Bounds on the spin states of a square of two-orbital ions with three electrons

The cluster has eight orbitals and three electrons, with model parameters in eV:
- ions A, B, C and D: orbitals a and b at ε = 0; U = 3, J = 0.7
Each atom has Σ εᵢnᵢ + U Σ nᵢ↑nᵢ↓, plus Kanamori's (U − 5J/2)nᵢnⱼ − 2J Sᵢ·Sⱼ + J(c†ᵢ↑c†ᵢ↓cⱼ↓cⱼ↑ + h.c.) for each pair of its orbitals. The hopping −t Σσ (c†ᵢσ cⱼσ + h.c.) has t = 1.4 for A(a)–B(a), B(a)–C(a), C(a)–D(a) and A(a)–D(a); t = 0.35 for A(b)–B(b), B(b)–C(b), C(b)–D(b) and A(b)–D(b).

E(S) is this finite model's lowest energy with total spin S. Which spin is lowest, and how much of the Hilbert space does a proof need?

Bounds are rounded outwards (lower ones down, upper ones up, after a tiny safety margin that can shift even round values). Differences and percentages come from the printed numbers.

Write n(s) for an atom with n electrons and spin s. The atomic multiplets used below are
- A, B, C and D: 0(0) at 0; 1(1/2) at 0; 2(1) at 0.9; 2(0) at 2.3 and 3.7; 3(1/2) at 5.5

Sort the states of spin S into classes by the multiplet on each atom, merging classes that differ by a symmetry of the bond pattern. If a state's parts have lengths xₖ, then ⟨H⟩ ≥ Σ fₖxₖ² − 2Σ τₖₗxₖxₗ, where fₖ is class k's atomic energy and τₖₗ, for l < k, is the norm of the hopping between two classes. So this comparison matrix's lowest eigenvalue bounds E(S) from below. H also conserves the parity of the electron count in each of {A(a), B(a), C(a), D(a)} and {A(b), B(b), C(b), D(b)}, so each parity sector can have its own matrix, and E(S) is at least the least of their bounds. Numerically a lowest state lies in (even, odd) for S = 1/2 and 3/2. There the matrix has eight classes for S = 1/2 and three classes for S = 3/2. Hopping within a class lowers f by the amount shown.

class | A B C D | f | τ to earlier rows, S = 1/2 | τ to earlier rows, S = 3/2 | x² at the bound, S = 1/2 | true weight
1 | 1(1/2) 1(1/2) 1(1/2) 0(0) | 0 | 2.16 within | 2.16 within | 0.512 | 0.534
2 | 2(1) 0(0) 1(1/2) 0(0) | 0.9 | 2.07 to 1 | 2.10 to 1 | 0.090 | 0.116
3 | 2(1) 1(1/2) 0(0) 0(0) | 0.9 | 1.75 to 1, 1.98 to 2, 0.175 within | 2.01 to 1, 1.98 to 2, 0.350 within | 0.145 | 0.164
4 | 2(0) 0(0) 1(1/2) 0(0) | 2.3 | 2.50 to 1 | no such state | 0.075 | 0.047
5 | 2(0) 1(1/2) 0(0) 0(0) | 2.3 | 1.77 to 1, 1.25 to 3, 1.98 to 4, 0.875 within | no such state | 0.106 | 0.074
6 | 2(0) 0(0) 1(1/2) 0(0) | 3.7 | 2.07 to 1 | no such state | 0.023 | 0.019
7 | 2(0) 1(1/2) 0(0) 0(0) | 3.7 | 1.46 to 1, 1.21 to 3, 0.722 to 5, 0.495 to 6, 0.175 within | no such state | 0.034 | 0.030
8 | 3(1/2) 0(0) 0(0) 0(0) | 5.5 | 2.42 to 3, 1.44 to 5, 0.350 to 7 | no such state | 0.015 | 0.016

With their entries unrounded, the matrices' lowest eigenvalues are at least −6.549 and −4.652. Next, keep all states below a cut in f. Alone they give an upper bound. Keeping their coupling to the rest, whose own block is replaced by floors from its comparison matrix, gives a lower bound. For S = 1/2 the cuts keep 88 and 136 of 168 states. The last row is a verified diagonalization, and the others took 0.09 s in all.

method | E(1/2) | E(3/2)
classes by charge alone | ≥ −6.417 | ≥ −5.760
classes by multiplet | ≥ −7.314 | ≥ −5.760
classes by multiplet and parity | ≥ −6.664 | ≥ −4.886
cut at 1 eV | [−5.493, −3.951] | [−3.121, −3.120]
cut at 3 eV | [−5.264, −4.665] | [−3.121, −3.120]
all states | [−5.2527, −5.2526] | [−3.1205, −3.1204]

For S = 1/2 the multiplet bound in the sector shown misses the last row's upper end by 1.2964 eV, or 25% of |E(1/2)|, which measures the gain from hopping. Making the true state's couplings between classes all negative changes nothing, so the slack comes from its parts not attaining the norms and floors. Finer classes needn't help: for S = 1/2, splitting the charge classes by multiplet lowers the bound. The ground state is a doublet, and the quartet is 2132.1 to 2132.3 meV higher. Given its upper bound, the rows down to classes by multiplet and parity already exclude the other spin shown.

With every hopping scaled, the bound by multiplet and parity and a numerical eigenvector give these brackets.

factor | E(1/2) | E(3/2) | width/|E(1/2)|
0.25 | [−1.235, −0.956] | [−1.065, −0.699] | 29%
0.5 | [−2.945, −2.299] | [−2.319, −1.431] | 28%
1.5 | [−10.494, −8.313] | [−7.469, −4.847] | 26%
2 | [−14.362, −11.412] | [−10.057, −6.585] | 26%